Freezing one spin at a time: a lower bound for a 15-site piece of the square lattice in the attractive Hubbard model

The sites, with one orbital each, lie on a square grid:

             1
 2   3       4
 5   6   7   8   9
    10  11  12  13
        14  15

The 19 nearest-neighbour bonds are 2–3, 5–6–7–8–9, 10–11–12–13, 14–15, 1–4, 2–5, 3–6, 4–8, 6–10, 7–11, 8–12, 9–13, 11–14 and 12–15. The Hamiltonian is H = −t Σ hᵢⱼ + U Σ nᵢ↑nᵢ↓, where hᵢⱼ = Σσ (c†ᵢσ cⱼσ + h.c.) hops along a bond. Here t = 1 and U = −2, so energies are in units of t.

We bound E₀, the lowest energy of this finite lattice model with 14 electrons, from below using only 15×15 matrices.

Bounds are rounded outwards (lower ones down, upper ones up), unless marked “about”. Gaps and percentages come from the printed numbers.

The one-electron levels are ±2.955, ±2.208, ±1.666, ±1.232, ±0.979, ±0.374 and 0 (three times), so 14 free electrons leave an open shell, with two in the three orbitals at 0. Minimizing the one-body part and the interaction separately gives about −32.83. From above, the best determinant found gives −26.285 and a matrix-product state of bond dimension 200 gives E₀ ≤ −27.016, a correlation energy of 0.731.

Every multiplet has a state with seven electrons of each spin. Write H = H↑ + H↓, where H↑ has the up spins' one-body terms and half of the interaction. The down electrons don't move in H↑ (a Falicov–Kimball model), so its minimum is found by freezing them on seven sites, lowering those by 1, and filling the lowest seven levels. H↓ has the same minimum. There are 6,435 patterns, in 4,719 symmetry classes, and all were bounded in interval arithmetic in 0.2 s. These are the lowest eight and the highest two. A bond is cut if just one of its ends holds a frozen electron.

frozen on | equivalent patterns | bonds cut | moving electrons there | energy ≥
{1, 2, 6, 8, 11, 13, 15} | 1 | 19 | 5.15 | −14.0535
{2, 4, 6, 8, 11, 13, 15} | 1 | 18 | 5.06 | −13.9747
{2, 4, 7, 9, 10, 12, 14} | 1 | 17 | 5.04 | −13.9292
{2, 4, 6, 7, 11, 13, 15} | 1 | 15 | 4.92 | −13.8858
{2, 4, 6, 7, 10, 11, 15} | 1 | 11 | 4.82 | −13.8687
{1, 2, 6, 7, 11, 13, 15} | 1 | 14 | 4.87 | −13.8656
{4, 6, 7, 9, 10, 12, 14} | 1 | 15 | 4.91 | −13.8640
{1, 3, 5, 8, 11, 13, 15} | 1 | 17 | 5.03 | −13.8608
{2, 3, 6, 9, 10, 14, 15} | 2 | 8 | 4.09 | −13.1024
{2, 3, 9, 10, 13, 14, 15} | 2 | 8 | 4.03 | −13.1016

With {1, 2, 6, 8, 11, 13, 15} frozen, the filled levels are −3.497, −2.764, −2.239, −1.830, −1.599, −1.124 and −1, and the next is 0.000. No pattern cuts more than its 19 bonds. Before rounding, the filled levels add up to the table's first energy, so E₀ ≥ 2×(−14.0535) = −28.1070. That closes 81% of the distance from −32.83 to the upper bound and leaves 149% of the correlation energy.

Nothing yet makes the frozen and the moving electrons share one density, as the two spins do at Sᶻ = 0 in any multiplet. Adding Σ wᵢ(nᵢ↑ − nᵢ↓) to H↑ and subtracting it from H↓ leaves H unchanged, and keeps the halves mirror images. A moving electron now pays wᵢ and a frozen one −wᵢ. The table gives mean densities per spin and site for the pattern above, each rounded on its own, and tuned values of w, with w₁ = 0.

equivalent sites | frozen | moving | trial state | w
1 | 1 | 0.77 | 0.52 | 0
2 | 1 | 0.75 | 0.59 | −0.03
3, 5 | 0 | 0.18 | 0.32 | 0.09
4 | 0 | 0.31 | 0.49 | 0.04
6 | 1 | 0.72 | 0.57 | 0.01
7 | 0 | 0.26 | 0.46 | 0.02
8 | 1 | 0.69 | 0.53 | −0.03
9 | 0 | 0.22 | 0.35 | 0.04
10 | 0 | 0.22 | 0.44 | 0
11 | 1 | 0.72 | 0.57 | −0.03
12 | 0 | 0.26 | 0.35 | 0.05
13 | 1 | 0.74 | 0.56 | 0
14 | 0 | 0.22 | 0.34 | 0.04
15 | 1 | 0.76 | 0.59 | −0.01

lowest patterns now | bonds cut | filled levels' sum ≥ | Σw over the pattern | energy ≥
{3, 4, 7, 9, 10, 12, 14} | 17 | −13.6707 | 0.28 | −13.9507
{1, 2, 6, 8, 11, 13, 15} | 19 | −14.0396 | −0.09 | −13.9496
{2, 4, 7, 9, 10, 12, 14} | 17 | −13.7883 | 0.16 | −13.9483
{4, 6, 7, 9, 10, 12, 14} | 15 | −13.7068 | 0.2 | −13.9068
{3, 4, 5, 7, 10, 13, 14} | 15 | −13.6203 | 0.28 | −13.9003
{2, 4, 6, 8, 11, 13, 15} | 18 | −13.9444 | −0.05 | −13.8944

So E₀ ≥ 2×(−13.9507) = −27.9014, and the gap shrinks by 19%, to 121% of the correlation energy. For other U and electron numbers N the same steps give:

U | N | a lowest pattern at w = 0 | bonds cut | E₀ ≥ | with tuned w | E₀ ≤ (determinant)
−4 | 14 | {1, 2, 6, 8, 11, 13, 15} | 19 | −39.081 | −38.777 | −36.127
0.5 | 14 | {3, 5, 7, 9, 10, 12, 14} | 17 | −17.654 | −17.526 | −17.281
2 | 14 | {3, 5, 7, 9, 10, 12, 14} | 17 | −14.893 | −14.514 | −12.854
4 | 14 | {3, 5, 7, 9, 10, 12, 14} | 17 | −12.348 | −11.841 | −8.965
8 | 14 | {3, 4, 5, 7, 9, 10, 14} | 15 | −9.423 | −8.944 | −5.650
16 | 14 | {1, 3, 4, 5, 7, 9, 10} | 12 | −7.161 | −6.742 | −3.889
−2 | 8 | {6, 8, 11, 13} | 14 | −19.609 | −19.325 | −18.480
−2 | 10 | {2, 4, 6, 11, 13} | 14 | −22.811 | −22.587 | −21.582
−2 | 12 | {1, 2, 6, 8, 11, 13} | 17 | −25.465 | −25.311 | −23.970
−2 | 16 | {3, 4, 5, 7, 9, 10, 12, 14} | 19 | −30.107 | −29.902 | −28.285
−2 | 18 | {3, 4, 5, 7, 9, 10, 12, 14, 15} | 17 | −31.465 | −31.311 | −29.970
−2 | 20 | {1, 3, 5, 7, 8, 9, 10, 12, 14, 15} | 14 | −32.811 | −32.587 | −31.582